Barta's bound for the XXZ model on a polyhedron of 8 triangles, 4 quadrilaterals and 4 pentagons

For 16 spins 1/2, H = Σ (−SᵢˣSⱼˣ − SᵢʸSⱼʸ + 2 SᵢᶻSⱼᶻ) over 30 bonds: the path 1–2–…–16, 1–3, 1–12, 2–9, 2–12, 3–8, 4–6, 4–13, 5–7, 6–15, 7–16, 8–10, 9–11, 11–16, 13–15, 14–16. Bound the lowest energy E with total Sᶻ = 0, and the step from E to the lowest energy with Sᶻ = 1.

Bounds are rounded outwards (lower ones down, upper ones up) unless marked “about”, and the stars' minima are rounded down. Errors and the step's range come from the printed bounds.

Every exchange element is −1/2, though the graph has odd loops, so E ≥ min Hψ/ψ for any ψ > 0 on the 12,870 configurations with 8 spins down. If a counts antiparallel bonds, ψ = 1 has Hψ/ψ = 15 − 1.5a. As a is at most 24 and averages 30×2×8×8/(16×15) = 16, −21 ≤ E ≤ −9.000.

Take ψ = tᵃ with t = 1.37. Exchanging an antiparallel bond's spins adds −½t^(the change in a) to the diagonal energy. The worst configuration at each a:
a | configurations | down spins of the worst | Hψ/ψ
24 | 4 | {1,2,4,7,8,11,14,15} | −9 − ½(4t⁻¹ + 6t⁻² + 4t⁻³ + 8t⁻⁴ + 2t⁻⁶) ≥ −14.123
23 | 16 | {1,2,5,6,8,11,13,14} | −8 − ½(t + 4t⁻¹ + 8t⁻² + 3t⁻³ + 6t⁻⁴ + t⁻⁶) ≥ −13.787
22 | 80 | {1,2,4,7,8,11,13,14} | −7 − ½(t² + t + 2 + 4t⁻¹ + 4t⁻² + 3t⁻³ + 6t⁻⁴ + t⁻⁶) ≥ −13.660
21 | 240 | {1,2,4,7,9,10,14,15} | −6 − ½(2t² + 2t + 2 + 4t⁻¹ + 3t⁻² + 2t⁻³ + 6t⁻⁴) ≥ −13.747
20 | 626 | {2,3,6,7,9,10,13,14} | −5 − ½(2t² + 3t + 2 + 4t⁻¹ + 6t⁻² + t⁻³ + 2t⁻⁴) ≥ −13.469
19 | 1152 | {2,4,6,7,9,11,12,14} | −4 − ½(3t² + 4t + 4 + 2t⁻¹ + 2t⁻² + 4t⁻³) ≥ −13.596
18 | 1632 | {1,6,7,8,9,12,13,14} | −3 − ½(4t² + 4t + 4 + 4t⁻¹ + 2t⁻²) ≥ −13.487
17 | 1864 | {1,5,7,8,9,12,13,14} | −2 − ½(6t² + 6t + 2 + 2t⁻¹ + t⁻²) ≥ −13.738
16 | 1934 | {2,5,7,8,9,12,13,14} | −1 − ½(8t² + 8t) ≥ −13.988
15 | 1792 | {2,5…9,12,13} | −½(t⁶ + 5t² + 6t + 2 + t⁻²) ≥ −13.375
14 | 1528 | {2,3,4,5,8,9,13,14} | 1 − ½(2t⁴ + 2t³ + 4t² + 6t) ≥ −12.958
13 | 960 | {2,4,5,6,9,11,12,13} | 2 − ½(3t⁴ + 3t³ + 4t² + 3t) ≥ −12.950
12 | 476 | {4,5,6,9…13} | 3 − ½(2t⁶ + 4t³ + 6t²) ≥ −14.386
11 | 256 | {1,2,5,6,9,10,11,12} | 4 − ½(2t⁶ + 2t⁴ + 2t³ + t² + 2t + 2) ≥ −12.015
10 | 216 | {1,3…9} | 5 − ½(3t⁶ + 2t³ + 2t² + 2t⁻¹ + t⁻²) ≥ −10.363
9 | 56 | {2…9} | 6 − ½(3t⁶ + 2t⁴ + 2t³ + 2t) ≥ −11.382
8 | 36 | {4…11} | 7 − ½(2t⁶ + 4t⁴ + 2t²) ≥ −8.535
4 | 2 | {1,2,3,8…12} | 11 − ½(4t⁶) ≥ −2.224
So E ≥ −14.386. Raising t worsens the row a = 12, and lowering it a = 24. Numerically, those values of a hold 0.012% and 7.5% of the true state's weight.

For comparison, a star of d bonds with Sᶻ = m has its lowest level at −Δ/4 − ½√((d+1)²/4 + (Δ² − 1)m²) if |m| ≤ (d − 1)/2, where Δ = 2 is the zz coupling. Its polarized states, at Δd/4, lie higher. H is half the sum of the stars of 3 and 4 bonds around every site, with the minima −0.5 − ½√(2² + 3×1²) and −0.5 − ½√(2.5² + 3×1.5²), so E ≥ ½(−4×1.823 − 12×2.303) = −17.464.

The eigenvector certifies −12.77989 ≤ E ≤ −12.77988. Barta's and Rayleigh's bounds, each optimized, with parameters counted after symmetry and errors relative to that upper end:
  tᵃ (1 parameter): −14.165 (11%) and −12.476 (2.4%)
  a factor per bond (6 parameters): −13.814 (8.1%) and −12.542 (1.9%)
  + pairs at distance 2 (13 parameters, 0.1 s): −13.558 (6.1%) and −12.686 (0.73%)
  + all pairs (18 parameters, 0.1 s): −13.550 (6.0%) and −12.730 (0.39%)
Rayleigh's best t is about 1.532, and at its unrounded value Barta's bound is about −24.2.

With 7 spins down, such functions give [−12.851, −12.122]. So by them alone the step lies between −12.851 + 12.73 = −0.121 and −12.122 + 13.55 = 1.428, which doesn't even show its sign. That sector's eigenvector certifies [−12.16765, −12.16764], and the two eigenvectors narrow the difference to [0.61223, 0.61225].